Lowest level of a quantum-well structure with 250 meV barriers

In this cross-section the outer rectangles reach to infinity. The inner columns are 3, 6 and 4 nm wide, and the inner rows, from the top, 4 and 5 nm high.

  1    2    3    4    5
  6    7   [8]  [9]  10
 11  [12] [13] [14]  15
 16  [17]  18  [19]  20

Brackets mark the well material, with V = 0 and effective mass m = 0.067. Elsewhere V = 250 meV and m = 0.092. Bound the lowest level E of −∇·c∇ + V in the plane, where c = (38.1/m) meV·nm², and its binding energy below the continuum of the quantum wells. Where is the coarse lower bound's slack?

Bounds, including those on the binding energy, are rounded outwards (lower ones down, upper ones up). Gaps and binding energies come from the printed bounds.

In meV and nm, c = 568.7 in the well and 414.1 outside. Motion along any one column or row costs at least that line's one-dimensional lowest level ε.

line | well widths | ε ≥
column 1, 6, 11, 16 | no well | 250
column 2, 7, 12, 17 | unbounded | 0
column 3, 8, 13, 18 | 9 nm | 35.5
column 4, 9, 14, 19 | unbounded | 0
column 5, 10, 15, 20 | no well | 250
row 1, 2, 3, 4, 5 | no well | 250
row 6, 7, 8, 9, 10 | 10 nm | 30.5
row 11, 12, 13, 14, 15 | 13 nm | 20.4
row 16, 17, 18, 19, 20 | 3 nm and 4 nm | 96.2

The outermost lines put the continuum's edge between 96.2005 and 96.2006. With ε as the potential along the other axis, and the smaller c throughout, the adiabatic bound is E ≥ 38.7 by columns and 48.1 by rows. Hard walls around a 10×9 nm rectangle give E ≤ 568.7×181π²/8100 ≤ 125.5, too high to show binding.

Hersch's method gives each shared border its own number p, and adds p∫ψ² over that border to the energy on one side and −p∫ψ² on the other, which changes nothing in total. Each rectangle then separates into intervals with these Robin coefficients at their ends (c∂ψ/∂n + pψ = 0), and E is at least the lowest rectangle's level. The table gives each interval's two coefficients and its ground state, with rounded constants and coordinates measured within the rectangle, and adds up the exact levels, each rounded down.

rectangle | x ends: ground state | y ends: ground state | level ≥
1 | (open, −234): exp(0.565x) | (−158, open): exp(−0.382y) | 250 − 132.3 − 60.3 = 57.4
2 | (234, −216): sinh(0.520x + 1.6) | (−184, open): exp(−0.444y) | 250 − 111.9 − 81.8 = 56.3
3 | (216, 30): sin(0.239x + 0.43) | (−300, open): exp(−0.724y) | 250 + 23.6 − 217.4 = 56.2
4 | (−30, 202): sin(0.208(4−x) + 0.40) | (−296, open): exp(−0.715y) | 250 + 17.9 − 211.6 = 56.3
5 | (−202, open): exp(−0.488x) | (−198, open): exp(−0.478y) | 250 − 98.6 − 94.7 = 56.7
6 | (open, −220): exp(0.531x) | (−176, 158): cosh(0.427(4−y) + 1.4) | 250 − 116.9 − 75.4 = 57.7
7 | (220, −238): cosh(0.576x + 1.6) | (−152, 184): sinh(0.363(4−y) + 1.1) | 250 − 137.5 − 54.6 = 57.9
8 | (238, 44): sin(0.231x + 0.51) | (−42, 300): sin(0.213(4−y) + 0.38) | 30.4 + 25.8 = 56.2
9 | (−44, 296): sin(0.209(4−x) + 0.38) | (−28, 296): sin(0.235(4−y) + 0.42) | 24.7 + 31.4 = 56.1
10 | (−296, open): exp(−0.715x) | (−24, 198): sin(0.220(4−y) + 0.43) | 250 − 211.6 + 20.1 = 58.5
11 | (open, −310): exp(0.749x) | (80, 176): cos(0.303y − 0.57) | 250 − 232.1 + 38.1 = 56.0
12 | (310, −108): sin(0.105x + 0.19) | (158, 152): cos(0.297y − 0.75) | 6.2 + 50.1 = 56.3
13 | (108, 26): cos(0.178x − 0.82) | (236, 42): sin(0.258y + 0.56) | 18.0 + 37.9 = 55.9
14 | (−26, 294): sin(0.237(4−x) + 0.43) | (116, 28): cos(0.204y − 0.78) | 32.0 + 23.7 = 55.7
15 | (−294, open): exp(−0.710x) | (60, 24): cos(0.190y − 0.65) | 250 − 208.8 + 14.9 = 56.1
16 | (open, −272): exp(0.657x) | (open, −80): exp(0.193y) | 250 − 178.7 − 15.5 = 55.8
17 | (272, 104): cos(0.420x − 0.85) | (open, −158): exp(0.278y) | 100.3 − 43.9 = 56.4
18 | (−104, −140): cosh(0.377x − 0.80) | (open, −236): exp(0.570y) | 250 − 58.9 − 134.5 = 56.6
19 | (140, 276): cos(0.374x − 0.58) | (open, −116): exp(0.204y) | 79.5 − 23.7 = 55.8
20 | (−276, open): exp(−0.666x) | (open, −60): exp(0.145y) | 250 − 184.0 − 8.7 = 57.3

Hence E ≥ 55.7, set by rectangle 14. Subdividing tightens this. Each row below uses the optimal p on its grid for the lower bound, and Rayleigh–Ritz with piecewise biquadratic functions for the upper one. Those end in exponential tails.

parts per inner side | per open side | numbers p | lower | upper | gap/binding | time
1 | 1 | 31 | 56.13 | 59.10 | 7.6% | 10 ms
2 | 2 | 142 | 56.76 | 57.30 | 1.4% | 30 ms
4 | 4 | 604 | 57.01 | 57.15 | 0.36% | 70 ms
8 | 8 | 2488 | 57.095 | 57.127 | 0.082% | 0.3 s
16 | 17 | 10676 | 57.1170 | 57.1249 | 0.020% | 2.0 s

It binds by 39.0756 to 39.0836 meV (the table divides by the first), where the adiabatic bound allows 48.2 and the certificate 40.6.

With undivided rectangles, the best p makes all 20 levels equal, and their Lagrange multipliers act as probabilities. On the best trial state the 20 inequalities have a total slack of 57.1249 − 56.13 ≈ 0.99. The shares, uncertified, are:

rectangle | multiplier | trial probability | slack
13 | 36.0% | 36.1% | 13.7%
8 | 20.0% | 20.3% | 5.4%
14 | 16.8% | 17.4% | 7.6%
9 | 9.1% | 9.6% | 0.6%
12 | 5.1% | 4.8% | 9.9%
19 | 4.9% | 3.8% | 14.6%
18 | 2.3% | 2.4% | 32.1%
7 | 0.9% | 1.0% | 8.5%
3 | 0.9% | 1.0% | 0.2%
15 | 0.9% | 0.9% | 0.1%
17 | 1.2% | 0.9% | 5.1%
20 | 0.4% | 0.3% | 0.5%
the other eight together | 1.5% | 1.5% | 1.7%